Delsarte–Yudin bounds for 55 pure states on ℂP² with the softened repulsion 1/(r² + 0.4)

N = 55 pure states of a system with 3 levels act as classical particles. Unit vectors x and y have the distance r = √(1 − |⟨x,y⟩|²). The energy E sums 1/(r² + 0.4) over all 1485 pairs, and E₀ is its minimum.

Bounds are rounded outwards (lower ones down, upper ones up). Gaps come from the printed bounds, and shares of the gap are rounded so that they add up.

With t = |⟨x,y⟩|², a pair has f(t) = 1/(1.4 − t). The zonal polynomials of ℂP² are P₁ = (3t − 1)/2, P₂ = (10t² − 8t + 1)/3, P₃ = (35t³ − 45t² + 15t − 1)/4, P₄ = (126t⁴ − 224t³ + 126t² − 24t + 1)/5, P₅ = (462t⁵ − 1050t⁴ + 840t³ − 280t² + 35t − 1)/6, … By the addition theorem, each structure factor S_k = 1 + (2/55) Σ_pairs P_k(t) is a sum of squares. For h = Σ c_k P_k,
E = 1512.5 c₀ − 27.5 h(1) + Σ_pairs (f − h) + 27.5 Σ_(k≥1) c_k S_k,
so E₀ ≥ 1512.5 c₀ − 27.5 h(1) if h ≤ f and c₁, c₂, … ≥ 0.

Where should h touch f? The uniform moments are ⟨t^j⟩ = 1/3, 1/6, 1/10, 1/15, 1/21, … If S₁ to S_m vanished, a particle's 54 partners would have Σ t^j = 55⟨t^j⟩ − 1 = 52/3, 49/6, 9/2, 8/3, 34/21, … up to j = m. Rule m, the Gauss or Radau quadrature for these sums, puts w partners at each root t of a polynomial. As f's derivatives are nonnegative, its Hermite interpolant there is an h ≤ f. Each has c_k ≥ 0, and proves E₀ ≥ 27.5 Σ w f. The last column is the rule's own 1 + Σ w P_(m+1)(t), which no real configuration can make negative. All entries are calculated from the unrounded t and w.
m | polynomial | t (w) | f(t) | lower bound | S_(m+1)
1 | 81t − 26 | 0.321 (54) | 0.9268 | 1376.2 | −8.7
2 | t(104t − 49) | 0 (17.21), 0.471 (36.79) | 0.7143, 1.077 | 1427.2 | −5.7
3 | 460t² − 332t + 37 | 0.138 (31.83), 0.584 (22.17) | 0.7922, 1.226 | 1440.66 | −1.9
4 | t(37t² − 31t + 5) | 0 (6.97), 0.218 (29.41), 0.620 (17.62) | 0.7143, 0.8460, 1.282 | 1442.230 | 0.55
At m = 5, 133t³ − 99t² + 9t + 1 has a root outside (0, 1). Rule 4 has S₆ = 4.5, S₇ = −1.3, S₈ = 0.85, S₉ = 1.1, S₁₀ = 1.5.

For an explicit h of degree 4, round the nodes to 0, 0.2, 0.2, 0.6, 0.6 (doubled where h is tangent). Calculated unrounded and shown to 6 decimals, f's divided differences are
order 0: 0.714286, 0.833333, 0.833333, 1.25, 1.25
order 1: 0.595238, 0.694444, 1.041667, 1.5625
order 2: 0.496032, 0.868056, 1.302083
order 3: 0.62004, 1.085069
order 4: 0.77505
h = 0.714286 + 0.595238t + 0.496032t(t − 0.2) + 0.62004t(t − 0.2)² + 0.77505t(t − 0.2)²(t − 0.6)
= 0.714286 + 0.502232t + 0.46503t² − 0.15501t³ + 0.77505t⁴
= 0.99537 + 0.757039 P₁ + 0.378667 P₂ + 0.139755 P₃ + 0.030756 P₄.
Here f − h = t(t − 0.2)²(t − 0.6)² f⁽⁵⁾(ξ)/120 ≥ 0, h(1) = 2.301587 and E₀ ≥ 1442.20.

Rule 4 violates S₇ ≥ 0. Linear programs go further, with h ≤ f proved in interval arithmetic.
degree | k > 4 held at S_k ≈ 0 | nearest shells t (w) with w ≥ 0.01, uncertified | lower bound | next S_k ≤ −0.002 (k ≤ 18) | seconds
7 | 7 | 0.024 (9.44), 0.234 (27.42), 0.623 (17.14) | 1442.286 | S₈ = −0.45 | 0.05
8 | 7, 8 | 0.082 (7.75), 0.247 (24.8), 0.625 (16.92) | 1442.305 | – | 0.05

The best of 1000 numerical descents has, numerically, 55 inequivalent sites, with t from 0.0002 to 0.712. Its verified energy gives 1442.305 ≤ E₀ ≤ 1442.524. Random positions average 1481.72, so the correlation energy (the amount that the upper bound saves) is 39.20. Relative to the correlation energy, the gap is 169% at degree 1, 39% at 2, 4.8% at 3, 0.75% at 4, 0.61% at 7 and 0.56% at 8.

Of the remaining gap of 0.219, Σ (f − h) supplies 58.3% (all shares are uncertified, and from unrounded values). Here the trial's pairs are assigned to the relaxed optimum's nearest shell in t:
r | partners, relaxed | partners, trial | share of gap
0.613 | 16.9 | 16.98 | 45.8%
0.868 | 24.8 | 21.93 | 11.5%
0.958 | 7.75 | 10.33 | 0.6%
1.000 | 4.54 | 4.76 | 0.4%
The S_k supply 41.7%. Forbidding P_k at degree 8 adds the last column to the relative gap. A 0 means zero within the solvers' tolerance.
k | c_k | relaxed S_k | trial S_k | share of gap | loss
1 | 0.758 | 0 | 7.1×10⁻⁷ | under 0.1% | 779%
2 | 0.381 | 0 | 4.2×10⁻⁵ | 0.2% | 140%
3 | 0.143 | 0 | 0.00067 | 1.2% | 35%
4 | 0.0327 | 0 | 0.013 | 5.4% | 3.3%
5 | 0 | 0.87 | 1.5 | 0% | 0
6 | 0 | 3.5 | 2.2 | 0% | 0
7 | 0.00329 | 0 | 0.52 | 21.7% | 0.19%
8 | 0.00177 | 0 | 0.59 | 13.2% | 0.048%

No slack term can exceed the gap, so a ground state has S₁ ≤ 0.219/(27.5c₁) ≤ 0.011.